⁹Li in Elliott's model with Majorana exchange and pairing: Casimir bounds

⁹Li is modelled as one proton and four neutrons in the p shell, a finite basis of three oscillator orbitals, outside ⁴He. In MeV,
H = −0.2 Q·Q − 0.2 M − 0.4 P,
where Q = Σ √(16π/5) r²Y₂ is Elliott's quadrupole operator within the shell (oscillator length 1), M sums the exchange of positions over all pairs, and P is isovector pairing, which has the eigenvalue 3 on one fully coherent L = S = 0 pair. Bound the ground-state energy E.

After allowing for any numerical error, bounds are rounded outwards (lower ones down, upper ones up). Gaps come from the printed numbers.

E is at least the sum of the terms' separate minima, which group theory bounds. Q·Q = 4C − 3L(L + 1) ≤ 4C, with the SU(3) Casimir C = λ² + μ² + λμ + 3λ + 3μ. The orbital symmetry is a Young diagram of 5 boxes, with at most four columns (for the four spin–isospin states), the first two holding at least 4. Its greatest C comes from giving its rows to orbitals (n_z, n_x, n_y) in an extreme order, with λ = Σ(n_z − n_x) and μ = Σ(n_x − n_y). For [3 2],
3·(1,0,0) + 2·(0,1,0) = (3, 2, 0), so (λ, μ) = (1, 2) and C = 16.
M is fixed by the diagram, as pairs in a row minus pairs in a column: 4 − 2 = 2.
The three diagrams are:
diagram | quanta | (λ, μ) | C | M | −0.8 C − 0.2 M
[3 2] | (3, 2, 0) | (1, 2) | 16 | 2 | −13.2
[3 1 1] | 3·(1,0,0) + (0,1,0) + (0,0,1) = (3, 1, 1) | (2, 0) | 10 | 0 | −8
[2 2 1] | 2·(1,0,0) + 2·(0,1,0) + (0,0,1) = (2, 2, 1) | (0, 1) | 4 | −2 | −2.8

The SO(5) quasi-spin Casimir gives P = (5 − v)(13 − v)/8 + [t(t + 1) − T(T + 1)]/2, when v nucleons of isospin t are unpaired. For T ≥ 3/2, its greatest values are 9/2 at (v, t, T) = (1, 1/2, 3/2), 5/2 at (3, 3/2, 3/2), 2 at (1, 1/2, 5/2) and 1 at (3, 1/2, 3/2). Together, E ≥ −13.2 − 0.4·(9/2) = −15 MeV.

The density-matrix conditions DQG (⟨O†O⟩ ≥ 0 for O quadratic in the nucleon operators) and T1, T2 (⟨O†O + OO†⟩ ≥ 0 for cubic O), averaged over isospin with ⟨T²⟩ ≥ 15/4, treat the terms together. The caps Q·Q ≤ 64, M ≤ 2 and P ≤ 9/2 can be added to them. Gaps to the best upper bound are shares of the quadrupole energy's cap, 12.8 MeV, and the relaxations' means are uncertified.
method | bound | gap | ⟨Q·Q⟩ | ⟨M⟩ | ⟨P⟩ | time
separate minima | ≥ −15.00 | 10% | – | – | – | –
DQG | ≥ −20.26 | 52% | 85.00 | 3.75 | 6.25 | 30 ms
DQG, caps | ≥ −15.00 | 10% | 64.00 | 2.00 | 4.50 | 30 ms
DQG, T1, T2 | ≥ −18.69 | 39% | 78.40 | 3.20 | 5.92 | 80 ms
DQG, T1, T2, caps | ≥ −15.00 | 10% | 64.00 | 2.00 | 4.50 | 70 ms
Hartree–Fock | ≤ −10.59 | – | 46.00 | 2.00 | 2.50 | 40 ms
diagonalization | ≤ −13.66 | – | 57.93 | 1.99 | 4.20 | 7 ms

The DQG optimum exceeds Q·Q's cap by 21, M's cap by 1.75 and P's cap by 1.75. Adding one cap alone raises its bound to −15.71 for Q·Q, −15.71 for M and −19.56 for P. With T1 and T2, the optimum exceeds Q·Q's cap by 14.4, M's cap by 1.2 and P's cap by 1.42. Bounding only the mean of T² admits states of lower isospin, for which these caps needn't hold. In the best trial state, the terms fall short of their caps by 0.2·(64 − 57.93) ≈ 1.21 MeV (Q·Q), 0.2·(2 − 1.99) ≈ 0.002 MeV (M) and 0.4·(4.5 − 4.20) ≈ 0.12 MeV (P). In all, −15.00 ≤ E ≤ −13.66 MeV. Any other diagram raises the separate minima by at least 5.2, and E is at most 1.34 above them, so the ground state has weight at least 1 − 1.34/5.2 ≥ 0.74 in [3 2].